When does the well e^(−r) + r e^(−4r) first bind in the s wave? Pointwise and averaged bounds

Take H = −∇² − g v(r) (ħ = 1, mass ½) in the continuum in three dimensions, with v(r) = e^(−r) + r e^(−4r). Bound states with ℓ = 0 appear at g = g₁, g₂, …. Write the radial function at zero energy as f/r, and bound g₁ by iterating from f₀ = 1. Compare the start 1 − e^(−2r), and the case of v multiplied by e^(−r).

Bounds are rounded outwards (lower ones down, upper ones up), and Temple's parameter ρ is rounded down. Errors and gaps come from the printed numbers.

Let h = Gf be the bounded solution of −h″ = v f with h(0) = 0. G has a positive kernel and eigenvalues 1/gⱼ, so g₁ lies between the extremes of f/Gf for any positive f (Collatz–Wielandt). Put fₙ₊₁ = Gfₙ.

v f₀ = e^(−r) + r e^(−4r)
f₁ = 33/32 − e^(−r) − (1/32 + r/16)e^(−4r)
f₀/f₁ has its minimum 1/(33/32) = 32/33 ≈ 0.96970 at r = ∞, and diverges at r = 0.
v f₁ = 33e^(−r)/32 − e^(−2r) + 33r e^(−4r)/32 − (1/32 + 17r/16)e^(−5r) − (r/32 + r²/16)e^(−8r)
f₂ = 3256373/4096000 − 33e^(−r)/32 + e^(−2r)/4 − (33/1024 + 33r/512)e^(−4r) + (73/4000 + 17r/400)e^(−5r) + (7/32768 + r/1024 + r²/1024)e^(−8r)
f₁/f₂ has its minimum (33/32)/(3256373/4096000) = 4224000/3256373 ≈ 1.2971 at r = ∞, and has its maximum, from the slopes, (17/16)/(55933/102400) = 108800/55933 ≈ 1.9452 at r = 0. Then f₃ and f₄ are found in the same way, but not written out.

G is symmetric, so aᵢ₊ⱼ = ∫₀^∞ v fᵢ fⱼ dr depends only on i + j, and each aₖ/aₖ₊₁ is a Rayleigh quotient above g₁.
a₀ = 1 + 1/16 = 17/16 = 1.0625
a₁ = 33/32 − 1/2 + 33/512 − 1/160 − 17/400 − 1/2048 − 1/4096 = 55933/102400 ≈ 0.5462207, a₀/a₁ = 108800/55933 ≈ 1.945184
a₂ ≈ 0.37293078, a₁/a₂ ≈ 1.464670
a₃ ≈ 0.26277492, a₂/a₃ ≈ 1.419202
a₄ ≈ 0.18612391, a₃/a₄ ≈ 1.411828

Temple's inequality needs a number ρ ≤ g₂. Here Tr G = ∫ r v dr = 33/32 = 1.03125, so g₁ ≤ a₁/a₂ ≤ 1.465 gives g₂ ≥ 1/(33/32 − 1/1.465) ≥ 2.86. With ρ = 2.86, g₁ ≥ (ρaₖ₊₁ − aₖ)/(ρaₖ₊₂ − aₖ₊₁) if the numerator is positive, and k = 0 gives about 0.499691/0.520361. The row for fₙ gives the extremes of fₙ₋₁/fₙ, and then Temple's lower and Rayleigh's upper bound from the unrounded moments up to a₂ₙ, each pair with its relative gap.

iterate | least ratio | greatest | gap/g₁ | Temple | Rayleigh | gap/g₁
f₁ | 0.96 | none | open | 0.96 | 1.465 | 36%
f₂ | 1.29 | 1.95 | 47% | 1.4046 | 1.4119 | 0.52%
f₃ | 1.384 | 1.465 | 5.7% | 1.40997 | 1.410227 | 0.018%
f₄ | 1.4048 | 1.4193 | 1.0% | 1.4101590 | 1.4101684 | 0.00067%

A validated node count gives 1.41016603 < g₁ < 1.41016604, and g₂ ≈ 7.272. Measured from the middle of that interval, the last step divided the least ratio's error by 4.9 and Rayleigh's by 26. Knowing g₂ ≥ 7.27 would raise Temple's bound at f₂ to 1.41005, and cut its error from 0.39% to 0.0082%.

Starting instead from f₀ = 1 − e^(−2r):
v f₀ = e^(−r) − e^(−3r) + r e^(−4r) − r e^(−6r)
f₁ = 787/864 − e^(−r) + e^(−3r)/9 − (1/32 + r/16)e^(−4r) + (1/108 + r/36)e^(−6r)
f₀/f₁ has its minimum 1/(787/864) = 864/787 ≈ 1.0978 at r = ∞, and has its maximum, from the slopes, 2/(101/144) = 288/101 ≈ 2.8515 at r = 0. Then f₂ is found in the same way, but not written out.
a₀ = 1 − 2/3 + 1/16 + 1/5 − 1/18 + 1/64 = 1601/2880 ≈ 0.5559028
a₁ ≈ 0.3767086, a₀/a₁ ≈ 1.475684
a₂ ≈ 0.2648722, a₁/a₂ ≈ 1.422228
So a₁/a₂ gives g₁ ≤ 1.423, an error of 0.91% instead of 3.9%, and f₁/f₂ lies between 1.341 and 1.56, a gap of 16% instead of 47%.

For v multiplied by e^(−r), from f₀ = 1:
v f₀ = e^(−2r) + r e^(−5r)
f₁ = 133/500 − e^(−2r)/4 − (2/125 + r/25)e^(−5r)
f₀/f₁ has its minimum 1/(133/500) = 500/133 ≈ 3.7594 at r = ∞, and diverges at r = 0.
v f₁ = 133e^(−2r)/500 − e^(−4r)/4 + 133r e^(−5r)/500 − (2/125 + 29r/100)e^(−7r) − (2r/125 + r²/25)e^(−10r)
f₂ = 727949/13720000 − 133e^(−2r)/2000 + e^(−4r)/64 − (133/31250 + 133r/12500)e^(−5r) + (173/85750 + 29r/4900)e^(−7r) + (7/125000 + r/3125 + r²/2500)e^(−10r)
f₁/f₂ has its minimum (133/500)/(727949/13720000) = 3649520/727949 ≈ 5.0134 at r = ∞, and has its maximum, from the slopes, (27/50)/(35621/490000) = 264600/35621 ≈ 7.4282 at r = 0.
a₀ = 1/2 + 1/25 = 27/50 = 0.54
a₁ = 133/1000 − 1/16 + 133/12500 − 2/875 − 29/4900 − 1/6250 − 1/12500 = 35621/490000 ≈ 0.07269592, a₀/a₁ = 264600/35621 ≈ 7.428202
a₂ ≈ 0.0129029263, a₁/a₂ ≈ 5.634064
a₃ ≈ 0.00235913340, a₂/a₃ ≈ 5.469350
a₄ ≈ 0.000433409826, a₃/a₄ ≈ 5.443193
Tr G = 133/500 = 0.266 and g₁ ≤ a₁/a₂ ≤ 5.635 allow ρ = 11.2. Temple's quotient at f₂ is about 0.0135194/0.00249506, so the moments give 5.418 ≤ g₁ ≤ 5.4432, while f₁/f₂ lies between 5.01 and 7.43. These gaps are 0.46% and 45% of the node count's g₁ ≈ 5.437.